Weighted clusters for a compass–Heisenberg-type model on a partly bond-decorated square-octagon lattice, K = (−1, −1, −1), J = 0.3

Spins 1/2 with Pauli matrices σ = (X, Y, Z) sit on the infinite square-octagon lattice with an extra site on each bond of one kind. Its 2D cell has six sites (A1 to A4, B1, B2), and B1(1,0) is B1 shifted by (1,0) cells. Each cell's eight bonds form three symmetry classes:
class 1, K₁ = −1: x-bonds A1–A3, A2–A4 (original bonds, making dimers)
class 2, K₂ = −1: y-bond A1–A2; z-bond A3–A4 (original bonds, making dimers)
class 3, K₃ = −1: y-bonds A3–B1(1,0), A4–B2; z-bonds A1–B2(0,−1), A2–B1 (making three-site paths)
H = Σ K σᵞᵢσᵞⱼ + J Σ σᵢ·σⱼ counts each bond once, with J = 0.3. Here γ is the bond's own axis. Bound the ground-state energy per site, e.

Bounds are rounded outwards (lower ones down, upper ones up). Unless stated otherwise, gaps and percentages come from the printed numbers.

Let k₁, k₂, k₃ be the means of ⟨σᵞσᵞ⟩ over each class and c₁, c₂, c₃ those of ⟨σ·σ⟩ over each class. Then e = −(1/3)k₁ − (1/3)k₂ − (2/3)k₃ + 0.1 c₁ + 0.1 c₂ + 0.2 c₃. A symmetry that permutes the bonds' axes permutes X, Y and Z with them, by a rotation that includes time reversal if the permutation is odd. One bond is diagonal in Bell states, with levels 0.1, 1.3, −0.7, −0.7. Term by term, e ≥ −(4/3) × 0.7 > −0.9334.

Any state bounds e from above. These repeat a unit along the given cell vectors, perhaps with commuting or disjoint gates on top, so that interval arithmetic can evaluate them on the infinite lattice.
optimized unit | repeated by | e ≤
24 unentangled spins | (2,−2) (1,1) | −0.5408
twelve spins with 16 commuting gates exp(−iθSᶻSᶻ), one a bond, in local axes | (1,1) (1,−1) | −0.5847
one 13-site and one 11-site cluster | (2,−2) (1,1) | −0.5818
one 14-site and one 10-site cluster joined by two 4-site and three 3-site gates | (2,0) (0,2) | −0.5899

For Anderson's cluster bound, spread one cell's total couplings, −2 for k₁, −2 for k₂, −4 for k₃, 0.6 for c₁, 0.6 for c₂ and 1.2 for c₃, over the matching terms in a cluster, to make an operator W. Averaged over its symmetry copies, ⟨W⟩ = 6e in the ground state, so e ≥ λ/6 for its lowest eigenvalue λ. The weights can be tuned, and other terms added with weights that cancel over equivalent places, since neither changes that average. These are four of 34 clusters tried with tuned weights, each the best trade-off of bound and simplicity in its size range, except III, picked as a weaker contrast:
I, a class-1 bond with its four neighbours: A1, A3, A2, A4, B1(1,0), B2(0,−1)
II, A1 with its three neighbours and four further sites: A1, B2(0,−1), A2, A3, A4, A4(0,−1), B1(1,0), B2
III, a square with its four neighbours: A1, A2, A4, A3, B1, B2, B1(1,0), B2(0,−1)
IV, A1 with its three neighbours and seven further sites: A1, B2(0,−1), A2, A3, A4, A4(0,−1), B1, B1(1,0), A2(1,0), A3(−1,0), B2

The table has certified lower bounds on e, with the number of free weights in brackets. The gap is from a row's best bound to the best trial state's energy, relative to that energy's magnitude, 0.5899.
cluster | sites | bonds by class | equal weights | tuned weights | added pair terms | added four-site terms | gap | seconds
I | 6 | 2+2+2 | −0.6752 | −0.6436 (2) | −0.6433 (4) | −0.6429 (7) | 9.0% | 0.2
II | 8 | 2+2+4 | −0.6559 | −0.6241 (10) | −0.6185 (46) | not run | 4.8% | 0.9
III | 8 | 2+2+4 | −0.6393 | none free | none free | none free | 8.4% | 0.1
IV | 11 | 2+2+7 | −0.6526 | −0.6109 (16) | −0.6079 (120) | not run | 3.1% | 45
On IV, tuned weights close 67% of the gap from −0.6526 and added pair terms 4.8%.

Number the sites of II from 1 to 8. Each row's terms share its weight evenly.
for | terms | equal weight | mean in a ground state of that W | tuned weight
k₁ | 1–4 | −1 | 0.513 | −1.47
k₁ | 3–5 | −1 | 0.638 | −0.53
k₂ | 1–3 | −1 | 0.618 | −0.81
k₂ | 4–5 | −1 | 0.243 | −1.19
k₃ | 1–2 | −1 | 0.305 | −1.65
k₃ | 2–6 | −1 | 0.937 | −0.34
k₃ | 4–7 | −1 | 0.720 | −1.57
k₃ | 5–8 | −1 | 0.663 | −0.44
c₁ | 1–4 | 0.3 | 0.168 | 0.39
c₁ | 3–5 | 0.3 | 0.426 | 0.21
c₂ | 1–3 | 0.3 | 0.325 | 0.27
c₂ | 4–5 | 0.3 | −0.119 | 0.33
c₃ | 1–2 | 0.3 | −0.229 | 0.51
c₃ | 2–6 | 0.3 | 0.880 | 0.05
c₃ | 4–7 | 0.3 | 0.505 | 0.53
c₃ | 5–8 | 0.3 | 0.386 | 0.11
Equal weights let k₃ be 0.305 on 1–2 but 0.937 on the equivalent 2–6. Tuning gives these two terms the weights −1.7 and −0.34, and both means become 0.658 in a mixture of the tuned W's lowest states. With these rounded weights, interval Cholesky factorization proves W ≥ −3.7454, so e ≥ −0.6243. The table's −0.6241 comes from a separate certificate, with the weights tuned to seven decimals.

That optimum still tells apart operators that the lattice makes equivalent. Added terms equalize the sets (a), (b) and (c) in turn, each the best of up to four tried, using six of the 36 further free weights.
set | added terms | mean just before its turn | weight
(a) | Y₁Y₇ | −0.052 | 0.02
(a) | Z₂Z₄ | −0.310 | 0.08
(a) | Y₃Y₈ | −0.615 | −0.1
(b) | X₁X₈ | 0.141 | −0.04
(b) | X₂X₅ | 0.131 | −0.01
(b) | X₃X₇ | 0.334 | 0.05
(c) | Z₂Z₃ | −0.294 | 0.08
(c) | Y₄Y₈ | −0.387 | −0.08
(c) | Y₅Y₇ | −0.375 | 0
The 16 earlier weights are now −1.24, −0.76, −0.67, −1.33, −1.61, −0.42, −1.46, −0.51, 0.26, 0.34, 0.2, 0.4, 0.51, 0.07, 0.54, 0.08. With this rounding, W ≥ −3.7266, so e ≥ −0.6211, a gain of 0.0032. With unrounded weights, the three steps bring 56%, 26% and 18% of the gain. The table's −0.6185 comes from a separate certificate, with all 46 free weights tuned to seven decimals.

The best lower bound is the table's entry for IV with added pair terms, whose certificate isn't printed. So −0.6079 ≤ e ≤ −0.5899, which is 0.0491 to 0.0671 below the unentangled state's −0.5408. Diagonalizing 12 sites with periods (1,1) (1,−1) gives an uncertified −0.5948.
uncertified mean | optimum of cluster IV | best trial state | difference × coefficient in e
k₁ | 0.4011 | 0.8549 | −0.1513
k₂ | 0.5102 | 0.2162 | 0.0980
k₃ | 0.5878 | 0.3105 | 0.1849
c₁ | 0.1072 | 0.8017 | 0.0695
c₂ | 0.2349 | −0.4752 | −0.0710
c₃ | 0.2679 | −0.2927 | −0.1121
The last column adds up to 0.0180, which is cluster IV's gap.

Retuning cluster IV, without added terms, at other values of J gives these bounds, beside some of its uncertified means:
J | e ≥ | c₁ | c₂ | c₃
−0.3 | −1.0669 | 0.82 | 0.84 | 0.89
−0.1 | −0.8517 | 0.66 | 0.71 | 0.77
0.1 | −0.6975 | 0.37 | 0.36 | 0.49
0.5 | −0.6667 | 1.00 | −1.00 | −1.00
0.7 | −0.8670 | 0.42 | −1.58 | −1.48
1.1 | −1.6521 | −1.41 | −1.41 | −1.72
Used as a trial state at another J, the original ground state has energy e + ((1/3)c₁ + (1/3)c₂ + (2/3)c₃)(J − 0.3), which can't be below that row's bound. Since e ≤ −0.5899, J = 0.5 gives (1/3)c₁ + (1/3)c₂ + (2/3)c₃ ≥ (−0.6667 + 0.5899)/0.2 ≥ −0.384 and J = 0.1 gives (1/3)c₁ + (1/3)c₂ + (2/3)c₃ ≤ (−0.6975 + 0.5899)/(−0.2) ≤ 0.538.